One hole at infinite repulsion on a strip of three triangles

Four electrons, at most one to a site, move with the hopping T for each spin, whose one-particle matrix is also called T. For this Hamiltonian H, enclose the lowest eigenvalue E₀, and compare it with the fully polarized states, for
  (a) T = −(2c₁†c₂ + c₁†c₃ + c₂†c₃ + 3c₂†c₄ + c₃†c₄ + c₃†c₅ + 2c₄†c₅ + h.c.)
  (b) T = −(c₁†c₂ + 3c₁†c₃ + c₂†c₃ + c₂†c₄ + c₃†c₄ + 3c₃†c₅ + c₄†c₅ + h.c.)
  (c) T = −(c₁†c₂ + 2c₁†c₃ + c₂†c₃ + 2c₂†c₄ + c₃†c₄ + 2c₃†c₅ + c₄†c₅ + h.c.)

Bounds are rounded outwards (lower ones down, upper ones up). Percentages come from the rounded numbers as printed.

(a) Split a state by the hole's site. Each hop maps one part unitarily onto another, so by Cauchy–Schwarz the energy is at least that of one particle whose amplitudes are the parts' norms, with every hopping negative (Nagaoka). For a positive vector, the least ratio of image to vector bounds that matrix from below. The negative hoppings map (5, 9, 6, 9, 5) to (−24, −43, −28, −43, −24), so E₀ ≥ −24/5 = −4.8.

Among polarized electrons the hole moves with −T. For the hole's amplitudes x in a polarized state, xᵀ(4 − T)x = (1/4)(4x₁ + 2x₂ + x₃)² + (1/4)(x₃ + 2x₄ + 4x₅)² + (1/12)(6x₂ + x₃ + 6x₄)² + (41/12)x₃², so no polarized state lies below −4.

Pair the electrons instead, in singlets (i,j) = (c†ᵢ↑c†ⱼ↓ + c†ⱼ↑c†ᵢ↓)/√2, and add up one pairing for each site of the hole:
hole | singlets | amplitude a
1 | (2,5)(3,4) | 2
2 | (1,5)(3,4) | 5
3 | (1,5)(2,4) | 2
4 | (1,5)(2,3) | 5
5 | (1,4)(2,3) | 2
A hop moves one end of a singlet, and each loop of 2k sites by which two pairings differ gives their overlap a factor (−½)ᵏ⁻¹. The hops have the overlaps 1 on 1–2, 2–3, 2–4, 3–4, 4–5; −1/2 on 1–3, 3–5. So ⟨H⟩ = −2Σ |Tᵢⱼ|·overlap·aᵢaⱼ/Σ aᵢ² = −2(20 − 2 + 10 + 75 + 10 − 2 + 20)/62 = −131/31 ≤ −4.2258, and no ground state is fully polarized.

Hence −4.8 ≤ E₀ ≤ −4.2258, a gap of 14% of the trial energy's depth below the spectrum's mean (at 0). Numerically (uncertified) E₀ ≈ −4.3503, so the lower bound has 78% of the slack.

(b) The negative hoppings map (11, 7, 16, 7, 11) to (−55, −34, −80, −34, −55), so E₀ ≥ −5.

For the hole's amplitudes x in a polarized state, xᵀ(9/2 − T)x = (1/18)(9x₁ + 2x₂ + 6x₃)² + (1/18)(6x₃ + 2x₄ + 9x₅)² + (1/18)(2x₂ + 3x₃ + 2x₄)² + (1/1314)(73x₂ + 14x₄)² + (1711/438)x₄², so no polarized state lies below −9/2.

Pair the electrons instead:
hole | singlets | amplitude a
1 | (2,3)(4,5) | 2
2 | (1,3)(4,5) | 1
3 | (1,2)(4,5) | 3
4 | (1,2)(3,5) | 1
5 | (1,2)(3,4) | 2
The hops have the overlaps 1 on 1–2, 1–3, 2–3, 3–4, 3–5, 4–5; −1/2 on 2–4. So ⟨H⟩ = −2(2 + 18 + 3 − 1/2 + 3 + 18 + 2)/19 = −91/19 ≤ −4.7894, and no ground state is fully polarized.

Hence −5 ≤ E₀ ≤ −4.7894, a gap of 4.4% of the trial energy's depth below the spectrum's mean (at 0). Numerically E₀ ≈ −4.8131, so the lower bound has 89% of the slack.

(c) The negative hoppings map (14, 16, 21, 16, 14) to (−58, −67, −88, −67, −58), so E₀ ≥ −88/21 ≥ −4.1905.

For the hole's amplitudes x in a polarized state, xᵀ(3 − T)x = (1/3)(3x₁ + x₂ + 2x₃)² + (1/3)(2x₃ + x₄ + 3x₅)² + (1/3)(x₂ + x₃ + x₄)² + (1/21)(7x₂ + 5x₄)² + (8/7)x₄², so no polarized state lies below −3.

Pair the electrons instead:
hole | singlets | amplitude a
1 | (2,3)(4,5) | 4
2 | (1,3)(4,5) | 3
3 | (1,2)(4,5) | 5
4 | (1,5)(2,3) | −2
5 | (1,2)(3,4) | 3
The hops have the overlaps 1 on 1–2, 1–3, 2–3, 3–5; −1/2 on 2–4, 3–4, 4–5. So ⟨H⟩ = −2(12 + 40 + 15 + 6 + 5 + 30 + 3)/63 = −74/21 ≤ −3.5238, and no ground state is fully polarized.

Hence −4.1905 ≤ E₀ ≤ −3.5238, a gap of 19% of the trial energy's depth below the spectrum's mean (at 0). Numerically E₀ ≈ −3.7088, so the lower bound has 72% of the slack.